The best shape of cluster for the Hubbard model with correlated hopping on the lonsdaleite lattice at n = 1

Spin-½ electrons move on an infinite three-dimensional lattice with sites A, B, C and D in each cell. Each cell's bonds, with the far end's cell offset in brackets, are of two types:
  α: A–B, C–D
  β: B–C, C–B(1,0,0), C–B(0,1,0), D–A(0,0,1), D–A(1,0,1), D–A(0,1,1)
Each site has four bonds.

  H = Σ_bonds [−t T_ij + κ(X_ij + X_ji)] + Σ_sites U d_i,

with T_ij = Σ_σ (c†_iσ c_jσ + h.c.), n_i = n_i↑ + n_i↓, d_i = n_i↑ n_i↓ and X_ij = Σ_σ (c†_iσ c_jσ + h.c.) n_i,−σ. Here t = 1, κ = −0.5 and U = 6. There is n = 1 electron per site, and e is the ground-state energy per site.

Which of these clusters of five sites gives the highest lower bound on e? Sites are named by position, so B100 is site B of cell (1,0,0).
  (a) A000 B000 C000 D000 A001
  (b) A000 B000 C000 D000 B010
  (c) A010 B010 C010 C100 B110
  (d) B000 C000 D000 A001 B010
  (e) B010 C010 D010 C100 B110
  (f) C000 D000 B010 C010 A011
  (g) A000 B000 C000 A010 B010
  (h) A000 B000 C000 B010 B100
  (i) B000 C000 D000 B010 B100

Bounds are rounded outwards (lower ones down, upper ones up), and probabilities so that they add up to 1. Gaps come from the printed numbers.

Averaging a ground state over the lattice's symmetries keeps its energy and gives equivalent terms equal means. All sites are equivalent. So if a cluster operator h has the same total coefficient, for each type of term, as one cell of H − μ Σ n_i, then 4e − 4μ = ⟨h⟩, which is at least the lowest level λ of h over all sectors of particle number and Sᶻ. Each bound has its own best μ, and a cluster's means refer to a mixture of the lowest states of h with the right density. A cell has two α bonds and six β bonds, so with the sites numbered as listed, equal weights are:
cluster | bonds | shape | weight of a bond (α, β) | of a site
(a) | α 12 34, β 23 45 | path | 1, 3 | 4/5
(b) | α 12 34, β 23 35 | tree | 1, 3 | 4/5
(c) | α 12, β 23 35 45 | path | 2, 2 | 4/5
(d) | α 23, β 12 25 34 | tree | 2, 2 | 4/5
(e) | α 23, β 12 25 45 | tree | 2, 2 | 4/5
(f) | α 12, β 13 25 34 | path | 2, 2 | 4/5
(g) | α 12 45, β 23 35 | path | 1, 3 | 4/5
(h) | α 12, β 23 34 35 | tree | 2, 2 | 4/5
(i) | α 23, β 12 24 25 | star | 2, 2 | 4/5

Upper bounds come from trial states. Uncorrelated sites, filled at random so as to minimize just the on-site terms, have energy 0. A Hartree–Fock state (local spins up to 0.29, hardly any net spin) gives e ≤ −1.2927. Separate rods holding 3/4 of the bonds, in matrix-product states of bond dimension 50, give e ≤ −1.0440. A gap is the distance from a lower bound to −1.2927, relative to the energy 1.2927 gained over the uncorrelated sites.

Each bound is at its best μ. N lists the particle numbers in one optimal mixture, with uncertified probabilities.
cluster | equal weights | optimized weights | gap | N | seconds
(a) | −3.5979 | −3.3728 | 161% | 4 (0.167), 5 (0.666), 6 (0.167) | 0.3
(b) | −2.8693 | −2.3229 | 80% | 4 (0.06), 5 (0.88), 6 (0.06) | 0.5
(c) | −2.9075 | −2.7462 | 112% | 4 (0.05), 5 (0.90), 6 (0.05) | 0.2
(d) | −2.7958 | −2.3243 | 80% | 4 (0.087), 5 (0.825), 6 (0.087), others (0.001) | 0.4
(e) | −2.7958 | −2.3122 | 79% | 4 (0.03), 5 (0.94), 6 (0.03) | 0.5
(f) | −2.9075 | −2.7456 | 112% | 4 (0.026), 5 (0.948), 6 (0.026) | 0.3
(g) | −2.9513 | −2.7357 | 112% | 4 (0.037), 5 (0.926), 6 (0.037) | 0.2
(h) | −2.7958 | −2.5551 | 98% | 5 (0.99), others (0.01) | 0.3
(i) | −2.2750 | −1.8542 | 43% | 2 (0.009), 3 (0.058), 4 (0.015), 5 (0.833), 6 (0.015), 7 (0.065), others (0.005) | 0.3

Cluster (i) is best either way. Reweighting helps (b) most, by 0.5464.

The weights of (a), at μ = 1.28, round to
  h = −T_12 − T_34 − 5.8 T_23 − 0.2 T_45 − 0.17 X_12 − 0.52 X_21 − 0.74 X_34 − 0.57 X_43 − 1.71 X_23 − 2.12 X_32 − 1.51 X_45 − 0.66 X_54 − 0.01 d_1 + 9.99 d_2 + 10.51 d_3 + 2.96 d_4 + 0.55 d_5 + 0.05 n_1 − 3.09 n_2 − 2.74 n_3 + 0.36 n_4 + 0.3 n_5.
With 0, 1, 2, … electrons the lowest levels are about 0.00, −8.83, −17.33, −17.45, −18.615, −18.610, −18.610, −17.36, −12.99, −3.50, 13.76. The proved minimum gives e ≥ [−18.6147 + 1.28 × 4]/4 ≥ −3.3737. A separate certificate, not shown, has less rounded coefficients, and its own minimum over all particle numbers gives −3.3728.

The weights of (e), at μ = 1.29, round to
  h = −2 T_23 − 2.84 T_12 − 3.02 T_25 − 0.14 T_45 − 1.99 X_23 − 0.01 X_32 − 0.03 X_12 − 2.75 X_21 − 2.81 X_25 − 0.01 X_45 − 0.27 X_52 − 0.13 X_54 + 0.27 d_1 + 20.77 d_2 + 0.05 d_3 − 0.26 d_4 + 3.17 d_5 − 0.08 n_1 − 3.96 n_2 − 0.01 n_3 + 0.13 n_4 − 1.24 n_5.
The levels are about 0.00, −7.19, −13.92, −14.379, −14.401, −14.409, −14.419, −14.36, −13.73, −7.36, 13.68. The proved minimum gives e ≥ [−14.4192 + 1.29 × 4]/4 = −2.3148. A separate certificate with less rounded coefficients gives −2.3122.

For (i), at μ = 1.38, h is the sum over rows of the coefficient times the average of the operators.
operators | equal share | mean at equal shares (uncertified) | optimized coefficient, rounded
d_i, total 24:
  d_1, d_4, d_5 | 3/5 | 0.07 | 0
  d_2 | 1/5 | 0.25 | 24
  d_3 | 1/5 | 0.07 | 0
X_ij on α bonds, total −2:
  X_23 | 1/2 | 0.53 | −2
  X_32 | 1/2 | 0.46 | 0
X_ij on β bonds, total −6:
  X_12, X_42, X_52 | 1/2 | 0.46 | 0
  X_21, X_24, X_25 | 1/2 | 0.53 | −6
n_i, total −5.52:
  n_1, n_4, n_5 | 3/5 | 0.98 | 0
  n_2 | 1/5 | 1.08 | −5.52
  n_3 | 1/5 | 0.98 | 0
The terms that leave no choice add −2 T_23 − 6(T_12 + T_24 + T_25)/3.
The levels are about 0.00, −7.62, −12.936, −12.936, −12.936, −12.936, −12.936, −12.936, −12.936, −8.50, 12.96. The proved minimum gives e ≥ [−12.9365 + 1.38 × 4]/4 ≥ −1.8542. Equal weights let ⟨d_2⟩ exceed ⟨d_3⟩ by 0.18, and the optimum brings both to about 0.14.

The gap 0.5615 of (i) splits among the terms of H by the difference of their uncertified means:
term | coefficient per site | mean in the bound | in the best trial state | part of the gap
T_ij on α bonds | −0.5 | 0.89447 | 0.75957 | 0.0675
T_ij on β bonds | −1.5 | 0.89441 | 0.75774 | 0.2050
d_i | 6 | 0.13820 | 0.16365 | 0.1527
X_ij on α bonds | −0.5 | 0.44725 | 0.37979 | 0.0337
X_ij on β bonds | −1.5 | 0.44720 | 0.37887 | 0.1025
These approximate parts add up to 0.5614.

Two shapes can share H, each adding its own λ. Pairing (i) with (a), (b), (c), (d), (e), (f), (g) or (h) gains nothing at this precision.

Result: −1.8542 ≤ e ≤ −1.2927, a gap of 43%. The lower bound comes from cluster (i), as worked above.

With U and κ tripled, the optimized bounds become (a) −4.4206, (b) −2.8296, (c) −3.3805, (d) −2.8455, (e) −2.7864, (f) −3.3797, (g) −3.3561, (h) −3.0848 and (i) −2.2180, so the lead is unchanged.